Beyond T2 with three-electron density matrices: trifluoroethylene (C₂HF₃), (6e, 6o)

The model geometry is planar Cs, with these bond lengths in Å: C1–F1 1.33; C1–C2 1.32; C2–F2 1.32; C2–F3 1.32; C1–H 1.08. Angles: F1–C1–C2 122°, F2–C2–C1 127°, F3–C2–C1 122°, H–C1–C2 123°. Dihedral: F1–C1–C2–F2 0°. H is the Coulomb Hamiltonian of 6 electrons in the 6 natural orbitals of a ¹A′ CASSCF/cc-pVDZ solution, with 17 inner orbitals (14 a′, 3 a″) kept full. This finite model is defined by its integrals in double precision, and its lower bounds say nothing about the continuum.

Orbitals (Cs labels; main atomic weights):
1 (a′): σ(C1–H); H 1s 39%, C1 2p 35%
2 (a′): σ(C2–F2); F2 2p 66%, C2 2p 18%
3 (a″): π(C1–C2); C1 2p 51%, C2 2p 44%
4 (a″): π*(C1–C2); C2 2p 47%, C1 2p 45%
5 (a′): σ*(C2–F2); C2 2p 34%, F2 2p 21%, C2 2s 20%, non-valence 11%
6 (a′): σ*(C1–H); H 1s 51%, C1 2p 22%

The determinant Φ with occupations |222000⟩ lies at −374.5926 hartree. E is H's lowest singlet eigenvalue, in millihartree (mEh) from there, and −E will be called the correlation energy. How much of the gap that the two-electron conditions leave do the four three-electron conditions close, and which of them matter?

Energy bounds are rounded outwards (lower ones down, upper ones up). The gaps and percentages that follow come from the printed numbers.

⟨H⟩ is linear in the one- and two-electron density matrices (the moments), so its minimum under conditions that every state obeys is a lower bound, here certified in interval arithmetic. The minimizing moments are called the optimum. With annihilators a, occupations n = a†a and their total N, ⟨B†B⟩ ≥ 0 for any linear combination B of monomials aa (D), a†a† (Q) or a†a (G). For aaa (T1) or a†aa (T2), the three-electron terms cancel in ⟨B†B + BB†⟩ ≥ 0. The moments are spin-invariant, and obey the sum rules ⟨X(N − 6)⟩ = ⟨XS_z⟩ = 0 for X = 1 or a†a.

Full CI (95 ¹A′ functions) gives a state Ψ with the leading weights |222000⟩ 0.943, |220200⟩ 0.036, |202020⟩ 0.0080, |022002⟩ 0.0057, |121101⟩ 0.0025, |112002⟩ 0.00098. Ψ proves E ≤ −72.9827 and is numerically exact, so a lower bound's gap to that is its own slack. With two-electron moments alone:
conditions | E ≥ | gap | gap over −E | seconds
DQG | −77.53 | 4.5473 | 6.2% | 0.09
DQG+T1 | −73.400 | 0.4173 | 0.57% | 0.2
DQG+T1+T2 | −73.0284 | 0.0457 | 0.063% | 0.7

T1 and T2 each ask only that a sum of two squares be positive. With three-electron moments as further unknowns, each square can be held positive alone: ⟨B†B⟩ ≥ 0 for B of type aaa (D3) and a†a†a† (Q3), which add up to T1, and a†aa (E3) and a†a†a (F3), which add up to T2. The sum rules, now also with X = a†a†aa, tie the 20 electron triples to the 15 pairs. The unknowns grow from 204 to 1,579, and the new conditions are matrices of these sizes, by spatial symmetry.
operators | a′ | a″
D3, Q3, spin 1/2 | 36 | 34
D3, Q3, spin 3/2 | 8 | 12
E3, F3, spin 1/2 | 112 | 104
E3, F3, spin 3/2 | 44 | 46

Each line below adds some of them to DQG+T1+T2. An eigenvalue is the least value of a condition's mean square over B with coefficients of norm 1, and the last column has those below −10⁻⁵ of the conditions left out, at the optimum found. That optimum is uncertified. Its three-electron moments do not enter ⟨H⟩ and need not be unique, so one violated inequality can sometimes be mended at no cost, even where the whole condition cannot.
added | E ≥ | gap over −E | share of the DQG+T1+T2 gap closed | seconds | eigenvalues
D3 and Q3 | −73.0275 | 0.061% | 2.0% | 4.8 | E3 −0.00037, F3 −0.00038
E3 | −72.9855 | 0.0038% | 94% | 5.5 | Q3 −0.00010, F3 −0.00011
F3 | −72.9862 | 0.0048% | 92% | 5.3 | D3 −0.00010, E3 −0.00011
E3 and F3 | −72.9833 | 0.00082% | 99% | 6.4 | –
all four | −72.9833 | 0.00082% | 99% | 8.2 | –

With D3 and Q3, the optimum violates F3, for example on orbitals 1 [σ(C1–H)], 3 [π(C1–C2)], 4 [π*(C1–C2)] and 6 [σ*(C1–H)]. Take B₁ = a†₄↑a†₆↑a₁↓ and B₂ = a†₃↑a†₆↑a₆↓.
rounded mean of | Ψ | optimum
B₁†B₁ = n₁↓(1−n₄↑)(1−n₆↑) = n₁↓ − n₁↓n₄↑ − n₁↓n₆↑ + n₁↓n₄↑n₆↑ | 0.95179 | 0.95162
B₂†B₂ = (1−n₃↑)(1−n₆↑)n₆↓ | 0.00081 | 0.00073
B₁†B₂ = (1−n₆↑)a†₁↓a†₃↑a₆↓a₄↑ | −0.02708 | −0.02731
In the last column the cross term's size exceeds the Cauchy–Schwarz limit √(0.95162×0.00073) = 0.02636. For B = B₁ + 30B₂, ⟨B†B⟩ = 0.95162 + 900×0.00073 − 60×0.02731 = −0.02998, against 0.05599 in Ψ. T2 lets this pass, because the optimum's ⟨BB†⟩ is about 1.4, which makes up for it. Imposing this 2×2 block alone gives E ≥ −73.0273, closing 0.4% of the gap of that rung.

The optima can be compared with Ψ. In this selection, n with no arrow counts both spins.
rounded mean of | Ψ | all four | DQG+T1+T2 | DQG
n₁ | 1.981 | 1.981 | 1.981 | 1.979
n₂ | 1.979 | 1.979 | 1.979 | 1.978
n₃ | 1.923 | 1.923 | 1.923 | 1.920
n₄ | 0.077 | 0.077 | 0.077 | 0.080
n₅ | 0.021 | 0.021 | 0.021 | 0.022
n₆ | 0.018 | 0.018 | 0.018 | 0.021
a†₄↑a†₄↓a₃↓a₃↑ | −0.187 | −0.187 | −0.187 | −0.190
a†₅↑a†₅↓a₂↓a₂↑ | −0.091 | −0.091 | −0.091 | −0.095
a†₆↑a†₆↓a₁↓a₁↑ | −0.077 | −0.077 | −0.077 | −0.079

So −72.9833 ≤ E ≤ −72.9827. The three-electron conditions divide the gap by about 0.0457/0.0006 = 76, for 12 times the run time.